Li₃H⁹⁺ as an irregular cluster: a lower bound from the local energy of a combination of Slater functions

An electron moves around these fixed nuclei, with positions (x, y, z) in bohr:
  1: charge 1 at (0.02, −0.22, −0.07)
  2: charge 3 at (0.42, −0.01, 0.02)
  3: charge 3 at (−0.11, 0.09, −0.08)
  4: charge 3 at (−0.32, −0.06, 0.05)
E is the ground-state energy. In atomic units, without the constant repulsion between the nuclei, H = −∇²/2 + V, where V is the sum over the nuclei of −(charge)/(distance from the nucleus). Write Δ for ∇².
A variational calculation with many Gaussians gives E ≈ −21.633 (computed). The task is to prove a lower bound without a basis set.

Terms that are alike share a coefficient, and are written as sums:
  Σ is over all the nuclei
  Σ_A is over nucleus 1
  Σ_B is over nucleus 2
  Σ_D is over nucleus 4
  Σ_K is over the pair (3, 4), 0.29 apart
  Σ_L is over the pair (1, 3), 0.34 apart
  Σ_M is over the pair (1, 4), 0.39 apart
  Σ_N is over the pair (1, 2), 0.46 apart
  Σ_O is over the pair (2, 3), 0.55 apart
Inside a sum, a is the electron's distance from the first nucleus and b from the second. So |∇a| = 1 and Δa = 2/a, and c = ∇a·∇b is the cosine of the angle between the directions to the two nuclei. Also r² = x² + y² + z².

For a positive function P, which may have cusps but no kink across a surface, the local energy of φ = P is
  W = Hφ/φ = V − ΔP/(2P).
For any state ψ, integration by parts gives ⟨ψ|H − W|ψ⟩ = ∫|∇ψ − ψ∇φ/φ|²/2 ≥ 0, so E ≥ inf W (Barta's inequality). If P is a linear combination of fixed functions, W ≥ a given bound is one linear constraint on the coefficients for each point, so the best bound comes from linear programs, and needs no integrals. Only a few constraints are active. Adding a multiple of f to P changes W at the rate ((V − W)f − Δf/2)/P. The sum of these rates, weighted by the active constraints' Lagrange multipliers, is the rate at which the best bound starts to change, so it gives the coefficient's sign. The exception is an f that outgrows P far away, as a negative coefficient would then make P negative. Limits are for ε → 0⁺. Where W diverges, the constraint is that its leading coefficient is not negative, and the rates are those of that coefficient. The rates use the printed coefficients. Multipliers and optimized values are only computed. The multipliers add up to 1, apart from those where W diverges, and negligible ones are left out. “Proved” means that P > 0 and W ≥ the bound were verified for all configurations by interval arithmetic on boxes, with 1/r as a coordinate far away, and with each pole bounded through its coefficient. Proved bounds are rounded down, and the gaps and their percentages come from the bounds and E as printed.

Far away, W tends to −k²/2 if P falls off as exp(−kr), so the bound can only approach E if k ≤ √(−2E) ≈ 6.58. Start with equal orbitals on all the nuclei, P = Σ(exp(−6.1a)). At a nucleus, W has a pole with coefficient 6.1/P minus the charge. For one nucleus of each kind:
  nucleus 1: P ≈ 1.279, coefficient 3.769
  nucleus 2: P ≈ 1.106, coefficient 2.515
  nucleus 3: P ≈ 1.335, coefficient 1.569
  nucleus 4: P ≈ 1.273, coefficient 1.792
No pole is negative, and E ≥ −30.7 is proved, which leaves a gap of 9.1 to the computed E. W is lowest at (−0.16, −0.04, 0), 0.16 from nucleus 3, which is constraint (1).

Each new term comes from a scan of simple ones, with exponents and constants sized from the variational calculation. Every candidate in turn is added, with all the coefficients roughly optimized, and is set aside if that fails or makes them very large. One of the rest is picked by how close its bound comes to the computed E, with a penalty for a long formula. The other candidates shown are sampled afterwards, favouring those that gain, but leaving out any that beat it or nearly tie. Pairs of the candidates shown are tried too, though some may be skipped. A pair is kept only if it looks clearly better than those tried that include the term picked and have no tiny coefficient. The search also tries dropping a term that it added earlier. These tries are reported only when they are adopted.

Round 1. About 180 candidates are tried for a term βf, including these:
  f = Σ_L((a − b) exp(−6.1a)), Δf = Σ_L((2/a − 12.2(a − b)/a − 2/b + 12.2(c − 1) + 37.21(a − b)) exp(−6.1a)).
  f = z exp(−6.1√(0.3 + r²))/(0.3 + r²), Δf = (−30.5z/((0.3 + r²)√(0.3 + r²)) − 10z/(0.3 + r²)² + 37.21r²z/(0.3 + r²)² + 30.5r²z/((0.3 + r²)²√(0.3 + r²)) + 8r²z/(0.3 + r²)³) exp(−6.1√(0.3 + r²)).
  f = Σ_N(exp(−3.05a − 6.1b)), Δf = Σ_N((−6.1/a − 12.2/b + 9.3025(5 + 4c)) exp(−3.05a − 6.1b)).
  f = Σ_M((a − b)² exp(−3.05a − 3.05b)), Δf = Σ_M((4(a − b)/a − 6.1(a − b)²/a − 4(a − b)/b − 6.1(a − b)²/b + 4(1 − c) + 18.605(1 + c)(a − b)²) exp(−3.05a − 3.05b)).
With all the coefficients optimized again:
  f | rate at (1) | best β | bound
  Σ_L((a − b) exp(−6.1a)) | 1.8 | 1.8 | −28.5
  z exp(−6.1√(0.3 + r²))/(0.3 + r²) | 0 | no gain (meaning under about 1% of what is left to gain)
  Σ_N(exp(−3.05a − 6.1b)) | −0.37 | −0.58 | −30.4
  Σ_M((a − b)² exp(−3.05a − 3.05b)) | −0.77 | −5.6 | −28.8
Keep Σ_L((a − b) exp(−6.1a)), so that P = Σ(exp(−6.1a)) + β Σ_L((a − b) exp(−6.1a)).
With β = 1.7, E ≥ −28.6 is proved, which leaves a gap of 7.0.
At the optimum, the active constraints are:
  (1) (−0.2, 0.01, 0.01), 0.14 from nucleus 4: multiplier 1
  (2) (0.02 + ε, −0.22, −0.07), on nucleus 1: the coefficient of 1/ε in W, multiplier 0.18

Round 2. About 180 candidates are tried for a term γf, including these:
  f = Σ_M((a − b) exp(−6.1a)), Δf = Σ_M((2/a − 12.2(a − b)/a − 2/b + 12.2(c − 1) + 37.21(a − b)) exp(−6.1a)).
  f = Σ_K((a − b)² exp(−3.05a − 3.05b)), Δf = Σ_K((4(a − b)/a − 6.1(a − b)²/a − 4(a − b)/b − 6.1(a − b)²/b + 4(1 − c) + 18.605(1 + c)(a − b)²) exp(−3.05a − 3.05b)).
  f = Σ_M((a − b)² exp(−3.05a − 3.05b)).
  f = Σ_L(exp(−6.1b)/(1 + a)), Δf = Σ_L((−12.2/(b(1 + a)) + 37.21/(1 + a) − 2/(a(1 + a)²) + 12.2c/(1 + a)² + 2/(1 + a)³) exp(−6.1b)).
  f = Σ_K((b − a) exp(−6.1b)), Δf = Σ_K((−2/a + 2/b − 12.2(b − a)/b + 12.2(c − 1) + 37.21(b − a)) exp(−6.1b)).
  f = Σ_B(a exp(−6.1a)), Δf = Σ_B((2/a − 24.4 + 37.21a) exp(−6.1a)). It outgrows P far away, so γ ≥ 0.
  f = Σ_K(exp(−4.88a − 1.22b)), Δf = Σ_K((−9.76/a − 2.44/b + 1.4884(17 + 8c)) exp(−4.88a − 1.22b)).
With all the coefficients optimized again:
  f | rates at (1), (2) | weighted sum | best γ | bound
  Σ_M((a − b) exp(−6.1a)) | 1.1, −4.1 | 0.36 | 1.2 | −28.2
  Σ_K((a − b)² exp(−3.05a − 3.05b)) | −1.5, −0.00066 | −1.5 | −0.64 | −27.5
  Σ_M((a − b)² exp(−3.05a − 3.05b)) | −0.24, 0.45 | −0.16 | −2.8 | −28.2
  Σ_L(exp(−6.1b)/(1 + a)) | 0.84, −0.053 | 0.83 | 0.32 | −28.3
  Σ_K((b − a) exp(−6.1b)) | 4.7, −0.0096 | 4.7 | 1.2 | −27.4
  Σ_B(a exp(−6.1a)) | −0.30, −0.051 | −0.31 | no gain
  Σ_K(exp(−4.88a − 1.22b)) | 5.4, −0.22 | 5.4 | 0.21 | −27.5
Keep Σ_K((b − a) exp(−6.1b)), so that P = Σ(exp(−6.1a)) + β Σ_L((a − b) exp(−6.1a)) + γ Σ_K((b − a) exp(−6.1b)).
With γ = 1 and β = 1.7, E ≥ −27.5 is proved, which leaves a gap of 5.9.

Round 3. About 170 candidates are tried for a term δf, including these:
  f = Σ_O((a + b)² exp(−3.05a − 3.05b)), Δf = Σ_O((4(a + b)/a − 6.1(a + b)²/a + 4(a + b)/b − 6.1(a + b)²/b + 4(1 + c) − 24.4(1 + c)(a + b) + 18.605(1 + c)(a + b)²) exp(−3.05a − 3.05b)). It outgrows P far away, so δ ≥ 0.
  f = Σ_D(a³ exp(−6.1a)), Δf = Σ_D((12a − 48.8a² + 37.21a³) exp(−6.1a)). It outgrows P far away, so δ ≥ 0.
  f = Σ_N(exp(−10a − 10b)), Δf = Σ_N((−20/a − 20/b + 200 + 200c) exp(−10a − 10b)).
  f = exp(−10√(0.1 + r²)), Δf = (100r²/(0.1 + r²) + 10r²/((0.1 + r²)√(0.1 + r²)) − 30/√(0.1 + r²)) exp(−10√(0.1 + r²)).
  f = Σ_A(exp(−6.1a)/(1 + a)), Δf = Σ_A((−12.2/(a(1 + a)) + 37.21/(1 + a) − 2/(a(1 + a)²) + 12.2/(1 + a)² + 2/(1 + a)³) exp(−6.1a)).
  f = exp(−10√(0.3 + r²)), Δf = (100r²/(0.3 + r²) + 10r²/((0.3 + r²)√(0.3 + r²)) − 30/√(0.3 + r²)) exp(−10√(0.3 + r²)).
With all the coefficients optimized again:
  f | best δ | bound
  Σ_O((a + b)² exp(−3.05a − 3.05b)) | no gain
  Σ_D(a³ exp(−6.1a)) | 8.9 | −27.1
  Σ_N(exp(−10a − 10b)) | −1.7 | −27.2
  exp(−10√(0.1 + r²)) | 4.3 | −25.7
  Σ_A(exp(−6.1a)/(1 + a)) | 0.34 | −27.3
  exp(−10√(0.3 + r²)) | 37 | −24.7
Keep exp(−10√(0.3 + r²)), so that P = Σ(exp(−6.1a)) + β Σ_L((a − b) exp(−6.1a)) + γ Σ_K((b − a) exp(−6.1b)) + δ exp(−10√(0.3 + r²)).
With δ = 40, γ = 1 and β = 1.66, E ≥ −24.8 is proved, which leaves a gap of 3.2.

So far, P = Σ(exp(−6.1a)) + 1.66 Σ_L((a − b) exp(−6.1a)) + Σ_K((b − a) exp(−6.1b)) + 40 exp(−10√(0.3 + r²))
gives E ≥ −24.8. The gap is 15% of the binding energy, −E.

The search went further, and tried other values of k. Those steps are left out, as each gained little or was not proved, but they did lead to a better bound. The best one proved is E ≥ −24.4, which leaves a gap of 2.8, and comes from
  P = Σ(exp(−6.1a)) + 1.14 Σ_L((a − b) exp(−6.1a)) + 1.1 Σ_K((b − a) exp(−6.1b)) + 40 exp(−10√(0.3 + r²)) − 0.2 Σ_L(exp(−6.1a)/(0.3 + b)).